Three lower bounds compared for a quartic-plus-octic potential in two dimensions

(a) A particle in two dimensions has H = −∇² + V with V = r⁸ + r⁴/4 (ħ²/2m = 1). E₀ is its lowest energy. Bound E₀ by a solvable potential, by a factorization and by Temple's inequality.
(b) As in (a), with V = 4r⁸ + r⁴/4.

Bounds are rounded outwards (lower ones down, upper ones up), and energy variances are rounded up. Gaps, percentages and ratios of misses come from the rounded numbers as printed.

(a) The ground state has no node, so work among radial states. Here ∇²ψ = ψ″ + ψ′/r, with weight r.

The harmonic potential V₀ = 9r²/4 has levels eₙ = (3/2)(4n + 2). Since
  V − V₀ + 5/4 = r⁸ + r⁴/4 − 9r²/4 + 5/4 = (r² − 3/4)²(r⁴ + 3r²/2 + 119/80) + (9/20)(r² − 23/24)² ≥ 0
min–max gives E₀ ≥ 3 − 5/4 = 7/4.

For real W(r), integrating ‖ψ′ + Wψ‖² by parts gives H = A†A + U, with A = d/dr + W and U = V + div W − W², where div W = W′ + W/r (it is enough to treat ψ that vanish near r = 0). As A†A ≥ 0, E₀ ≥ inf U, and a number lies under U if the difference can be written with no negative term. With W = br⁴ + ar, U = (1 − b²)r⁸ − 2abr⁵ + r⁴/4 + 5br³ − a²r² + 2a, and inf U is largest near a = 1.52 and b = 0.758. For W = 19r⁴/25 + 151r/100,
  div W = 19r³/5 + 151/50 and W² = 361r⁸/625 + 2869r⁵/1250 + 22801r²/10000
  U = 264r⁸/625 − 2869r⁵/1250 + r⁴/4 + 19r³/5 − 22801r²/10000 + 151/50
  U − 287/100 = (r − 1/2)²[r(r − 9/8)²(264r³/625 + 858r²/625 + 2871r/1000 + 26383/10000) + (122293/320000)(r − 5/4)² + 5221r/320000 + 587/204800] + 9r⁴/1250 + 3r³/5000 ≥ 0
so E₀ ≥ 287/100 = 2.87.

Let E₁ be the next level in this sector. The harmonic potential V₀ = 9r² has levels eₙ = 3(4n + 2). Since
  V − V₀ + 253/30 = r⁸ + r⁴/4 − 9r² + 253/30 = (r⁴ − 13/8)² + (7/2)(r² − 9/7)² + 47/6720 ≥ 0
min–max gives E₁ ≥ 18 − 253/30 = 287/30 > 19/2. If E₁ ≥ ρ, then (H − E₀)(H − ρ) ≥ 0, so a state of mean energy η < ρ and variance σ² gives Temple's bounds η − σ²/(ρ − η) ≤ E₀ ≤ η.

For ψ = (1 + r²)φ with φ = e^(−2r²), (H − 3)ψ = (r¹⁰ + r⁸ + r⁶/4 − 63r⁴/4 + 5r² + 1)φ. Averaging over the normalized φ², ⟨rⁿ⁺²⟩/⟨rⁿ⟩ = (n + 2)/8, so ⟨r²⟩ = 1/4, ⟨r⁴⟩ = 1/8, ⟨r⁶⟩ = 3/32, ⟨r⁸⟩ = 3/32, ⟨r¹⁰⟩ = 15/128, ⟨r¹²⟩ = 45/256, ⟨r¹⁴⟩ = 315/1024, ⟨r¹⁶⟩ = 315/512, ⟨r¹⁸⟩ = 2835/2048 and ⟨r²⁰⟩ = 14175/4096. Then
  ‖ψ‖² = ⟨r⁴ + 2r² + 1⟩ = 1/8 + 1/2 + 1 = 13/8
  (ψ, (H − 3)ψ) = ⟨r¹² + 2r¹⁰ + 5r⁸/4 − 31r⁶/2 − 43r⁴/4 + 6r² + 1⟩ = 45/256 + 15/64 + 15/128 − 93/64 − 43/32 + 3/2 + 1 = 59/256
  ‖(H − 3)ψ‖² = ⟨r²⁰ + 2r¹⁸ + 3r¹⁶/2 − 31r¹⁴ − 343r¹²/16 + 33r¹⁰/8 + 4041r⁸/16 − 157r⁶ − 13r⁴/2 + 10r² + 1⟩ = 14175/4096 + 2835/1024 + 945/1024 − 9765/1024 − 15435/4096 + 495/1024 + 12123/512 − 471/32 − 13/16 + 5/2 + 1 = 6121/1024
so η = 3 + (59/256)/(13/8) = 1307/416 and σ² = (6121/1024)/(13/8) − (59/416)² < 3.66. Thus E₀ ≥ 1307/416 − 3.66/(19/2 − 1307/416) > 2.566.

So 2.870 ≤ E₀ ≤ 3.142, a gap of 9.3% of the zero-point energy. Numerically (uncertified) E₀ ≈ 2.9242. On the same scale the lower bounds 1.750, 2.870 and 2.566 miss it by 40%, 1.9% and 12%, and the upper by 7.4%. Here the factorization comes 0.3582/0.0542 ≈ 6.6 times closer than Temple's inequality.

(b) The harmonic potential V₀ = 4r² has levels eₙ = 2(4n + 2). Since
  V − V₀ + 11/6 = 4r⁸ + r⁴/4 − 4r² + 11/6 = (r² − 2/3)²(4r⁴ + 16r²/3 + 529/396) + (841/198)(r² − 47/87)² ≥ 0
min–max gives E₀ ≥ 4 − 11/6 = 13/6.

With W = br⁴ + ar, U = (4 − b²)r⁸ − 2abr⁵ + r⁴/4 + 5br³ − a²r² + 2a, and inf U is largest near a = 1.95 and b = 1.50. For W = 38r⁴/25 + 97r/50,
  div W = 38r³/5 + 97/25 and W² = 1444r⁸/625 + 3686r⁵/625 + 9409r²/2500
  U = 1056r⁸/625 − 3686r⁵/625 + r⁴/4 + 38r³/5 − 9409r²/2500 + 97/25
  U − 37/10 = (r − 1)²[(r − 5/12)²(1056r⁴/625 + 2992r³/625 + 5472r²/625 + 22032r/3125 + 648/625) + 11669r³/56250 + 237r²/2500] + 6r⁶/625 + 61r⁵/1250 ≥ 0
so E₀ ≥ 37/10 = 3.7.

The harmonic potential V₀ = 9r² has levels eₙ = 3(4n + 2). Since
  V − V₀ + 11/2 = 4r⁸ + r⁴/4 − 9r² + 11/2 = r²(r² − 3/4)²(4r² + 6) + 7(r² − 99/112)² + 55/1792 ≥ 0
min–max gives E₁ ≥ 18 − 11/2 = 25/2.

For ψ = (1 + 2r²)φ with φ = e^(−3r²), (H − 4)ψ = (8r¹⁰ + 4r⁸ + r⁶/2 − 287r⁴/4 + 28r²)φ. Averaging over the normalized φ², ⟨rⁿ⁺²⟩/⟨rⁿ⟩ = (n + 2)/12, so ⟨r²⟩ = 1/6, ⟨r⁴⟩ = 1/18, ⟨r⁶⟩ = 1/36, ⟨r⁸⟩ = 1/54, ⟨r¹⁰⟩ = 5/324, ⟨r¹²⟩ = 5/324, ⟨r¹⁴⟩ = 35/1944, ⟨r¹⁶⟩ = 35/1458, ⟨r¹⁸⟩ = 35/972 and ⟨r²⁰⟩ = 175/2916. Then
  ‖ψ‖² = ⟨4r⁴ + 4r² + 1⟩ = 2/9 + 2/3 + 1 = 17/9
  (ψ, (H − 4)ψ) = ⟨16r¹² + 16r¹⁰ + 5r⁸ − 143r⁶ − 63r⁴/4 + 28r²⟩ = 20/81 + 20/81 + 5/54 − 143/36 − 7/8 + 14/3 = 263/648
  ‖(H − 4)ψ‖² = ⟨64r²⁰ + 64r¹⁸ + 24r¹⁶ − 1144r¹⁴ − 503r¹²/4 + 609r¹⁰/4 + 82817r⁸/16 − 4018r⁶ + 784r⁴⟩ = 2800/729 + 560/243 + 140/243 − 5005/243 − 2515/1296 + 1015/432 + 82817/864 − 2009/18 + 392/9 = 334319/23328
so η = 4 + (263/648)/(17/9) = 5159/1224 and σ² = (334319/23328)/(17/9) − (263/1224)² < 7.55. Thus E₀ ≥ 5159/1224 − 7.55/(25/2 − 5159/1224) > 3.30.

So 3.70 ≤ E₀ ≤ 4.22, a gap of 14% of the zero-point energy. Numerically (uncertified) E₀ ≈ 3.788. On the same scale the lower bounds 2.16, 3.70 and 3.30 miss it by 43%, 2.3% and 13%, and the upper by 11%. Here the factorization comes 0.488/0.088 ≈ 5.5 times closer than Temple's inequality.